When does the finite-range well 1 + 4r⁴ first bind in two dimensions, |m| = 1? Pointwise and averaged bounds

Take H = −∇² − g v(r) (ħ = 1, mass ½) in the continuum in two dimensions, with v(r) = 1 + 4r⁴ for r < 1 and v = 0 beyond. Bound states with |m| = 1 appear at g = g₁, g₂, …. Write the radial function at zero energy as r f, and bound g₁ by iterating from f₀ = 1. Compare the start 1 − r²/2, and the case of |m| = 2.

Bounds are rounded outwards (lower ones down, upper ones up), and Temple's parameter ρ is rounded down. Errors and gaps come from the printed numbers.

Let h = Gf be the bounded solution of −h″ − 3h′/r = v f on r ≤ 1 with h′(1) = −2h(1), which joins on to the radial function 1/r outside. G has a positive kernel and eigenvalues 1/gⱼ, so g₁ lies between the extremes of f/Gf for any positive f (Collatz–Wielandt). Put fₙ₊₁ = Gfₙ.

v f₀ = 1 + 4r⁴
f₁ = 7/12 − r²/8 − r⁶/12
f₀/f₁ has its minimum 1/(7/12) = 12/7 ≈ 1.7143 at r = 0, and has its maximum 1/(3/8) = 8/3 ≈ 2.6667 at r = 1. Indeed f₀ − (12/7)f₁ = r²(3 + 2r⁴)/14 ≥ 0.
v f₁ = 7/12 − r²/8 + 7r⁴/3 − 7r⁶/12 − r¹⁰/3
f₂ = 79/288 − 7r²/96 + r⁴/192 − 7r⁶/144 + 7r⁸/960 + r¹²/504
f₁/f₂ has its minimum (7/12)/(79/288) = 168/79 ≈ 2.1266 at r = 0, and has its maximum (3/8)/(281/1680) = 630/281 ≈ 2.2420 at r = 1. Indeed f₁ − (168/79)f₂ = r²(285 − 105r² + 190r⁴ − 147r⁶ − 40r¹⁰)/9480 ≥ 0.
v f₂ = 79/288 − 7r²/96 + 635r⁴/576 − 49r⁶/144 + 9r⁸/320 − 7r¹⁰/36 + 157r¹²/5040 + r¹⁶/126
f₃ = 1583803/12700800 − 79r²/2304 + 7r⁴/2304 − 635r⁶/27648 + 49r⁸/11520 − 3r¹⁰/12800 + r¹²/864 − 157r¹⁴/1128960 − r¹⁸/45360
f₂/f₃ has its minimum (79/288)/(1583803/12700800) = 3483900/1583803 ≈ 2.1997 at r = 0, and has its maximum (281/1680)/(3479/46080) = 53952/24353 ≈ 2.2154 at r = 1.

G is symmetric, so aᵢ₊ⱼ = ∫₀¹ r³ v fᵢ fⱼ dr depends only on i + j, and each aₖ/aₖ₊₁ is a Rayleigh quotient above g₁.
a₀ = 1/4 + 1/2 = 3/4 = 0.75
a₁ = 7/48 − 1/48 + 7/24 − 7/120 − 1/42 = 281/840 ≈ 0.3345238, a₀/a₁ = 630/281 ≈ 2.241993
a₂ = 79/1152 − 7/576 + 635/4608 − 49/1440 + 3/1280 − 1/72 + 157/80640 + 1/2520 = 3479/23040 ≈ 0.1509983, a₁/a₂ = 53952/24353 ≈ 2.215415
a₃ ≈ 0.06824491, a₂/a₃ = 62684622/28330831 ≈ 2.212594
a₄ ≈ 0.03084852, a₃/a₄ ≈ 2.212259

Temple's inequality needs a number ρ ≤ g₂. Here Tr G = ∫₀¹ r v dr/2 = 7/12 ≈ 0.58333, so g₁ ≤ a₁/a₂ ≤ 2.216 gives g₂ ≥ 1/(7/12 − 1/2.216) ≥ 7.57. With ρ = 7.57, g₁ ≥ (ρaₖ₊₁ − aₖ)/(ρaₖ₊₂ − aₖ₊₁) if the numerator is positive, and k = 0 gives about 1.78235/0.808533. The row for fₙ gives the extremes of fₙ₋₁/fₙ, and then Temple's lower and Rayleigh's upper bound from the unrounded moments up to a₂ₙ, each pair with its relative gap.

iterate | least ratio | greatest | gap/g₁ | Temple | Rayleigh | gap/g₁
f₁ | 1.71 | 2.67 | 43% | 2.2044 | 2.2155 | 0.50%
f₂ | 2.126 | 2.242 | 5.2% | 2.212120 | 2.212260 | 0.0063%
f₃ | 2.199 | 2.2155 | 0.75% | 2.2122106 | 2.21221278 | 0.000099%

A validated node count gives 2.212212040 < g₁ < 2.212212041, and g₂ ≈ 17.65. Measured from the middle of that interval, the last step divided the least ratio's error by 6.5 and Rayleigh's by 65. Knowing g₂ ≥ 17.6 would raise Temple's bound at f₂ to 2.2122109, and cut its error from 0.0042% to 0.000052%.

Starting instead from f₀ = 1 − r²/2:
v f₀ = 1 − r²/2 + 4r⁴ − 2r⁶
f₁ = 19/48 − r²/8 + r⁴/48 − r⁶/12 + r⁸/40
f₀/f₁ has its minimum (1/2)/(7/30) = 15/7 ≈ 2.1429 at r = 1, and has its maximum 1/(19/48) = 48/19 ≈ 2.5263 at r = 0. Indeed f₀ − (15/7)f₁ = (1 − r²)²(17 + 8r² − 6r⁴)/112 ≥ 0.
v f₁ = 19/48 − r²/8 + 77r⁴/48 − 7r⁶/12 + 13r⁸/120 − r¹⁰/3 + r¹²/10
f₂ = 2951/16800 − 19r²/384 + r⁴/192 − 77r⁶/2304 + 7r⁸/960 − 13r¹⁰/14400 + r¹²/504 − r¹⁴/2240
f₁/f₂ has its minimum (7/30)/(8539/80640) = 18816/8539 ≈ 2.2035 at r = 1, and has its maximum (19/48)/(2951/16800) = 6650/2951 ≈ 2.2535 at r = 0. Indeed f₁ − (18816/8539)f₂ = (1 − r²)²(89881 + 16112r² + 38218r⁴ − 38976r⁶ − 24640r⁸ + 10080r¹⁰)/10246800 ≥ 0.
a₀ = 1/4 − 1/6 + 17/32 − 2/5 + 1/12 = 143/480 ≈ 0.2979167
a₁ = 19/192 − 31/576 + 5/24 − 133/960 + 1/30 − 31/1120 + 1/60 − 1/360 = 2711/20160 ≈ 0.1344742, a₀/a₁ = 6006/2711 ≈ 2.215419
a₂ ≈ 0.06077617, a₁/a₂ ≈ 2.212614
So a₁/a₂ gives g₁ ≤ 2.21262, an error of 0.018% instead of 0.15%, and f₁/f₂ lies between 2.2035 and 2.254, a gap of 2.3% instead of 5.2%.

For |m| = 2, the radial function is r²f, −h″ − 5h′/r = v f with h′(1) = −4h(1), and aᵢ₊ⱼ = ∫₀¹ r⁵ v fᵢ fⱼ dr. From f₀ = 1:
v f₀ = 1 + 4r⁴
f₁ = 7/24 − r²/12 − r⁶/15
f₀/f₁ has its minimum 1/(7/24) = 24/7 ≈ 3.4286 at r = 0, and has its maximum 1/(17/120) = 120/17 ≈ 7.0588 at r = 1. Indeed f₀ − (24/7)f₁ = 2r²(5 + 4r⁴)/35 ≥ 0.
v f₁ = 7/24 − r²/12 + 7r⁴/6 − 2r⁶/5 − 4r¹⁰/15
f₂ = 89/1440 − 7r²/288 + r⁴/384 − 7r⁶/360 + r⁸/240 + r¹²/720
f₁/f₂ has its minimum (7/24)/(89/1440) = 420/89 ≈ 4.7191 at r = 0, and has its maximum (17/120)/(151/5760) = 816/151 ≈ 5.4040 at r = 1. Indeed f₁ − (420/89)f₂ = r²(1340 − 525r² + 1072r⁴ − 840r⁶ − 280r¹⁰)/42720 ≥ 0.
a₀ = 1/6 + 2/5 = 17/30 ≈ 0.5666667
a₁ = 7/144 − 1/96 + 7/60 − 1/30 − 1/60 = 151/1440 ≈ 0.1048611, a₀/a₁ = 816/151 ≈ 5.403974
a₂ = 89/8640 − 7/2304 + 1439/57600 − 7/720 + 1/960 − 7/1440 + 13/12960 + 1/3960 = 14227/712800 ≈ 0.01995932, a₁/a₂ = 74745/14227 ≈ 5.253743
a₃ ≈ 0.0038165795, a₂/a₃ = 95605440/18281477 ≈ 5.229634
a₄ ≈ 0.00073041533, a₃/a₄ ≈ 5.225218
Tr G = 7/24 ≈ 0.29167 and g₁ ≤ a₁/a₂ ≤ 5.254 allow ρ = 9.86. Temple's quotient at f₂ is about 0.0176722/0.00338532, so the moments give 5.2202 ≤ g₁ ≤ 5.2253, while f₁/f₂ lies between 4.71 and 5.41. These gaps are 0.098% and 13% of the node count's g₁ ≈ 5.224.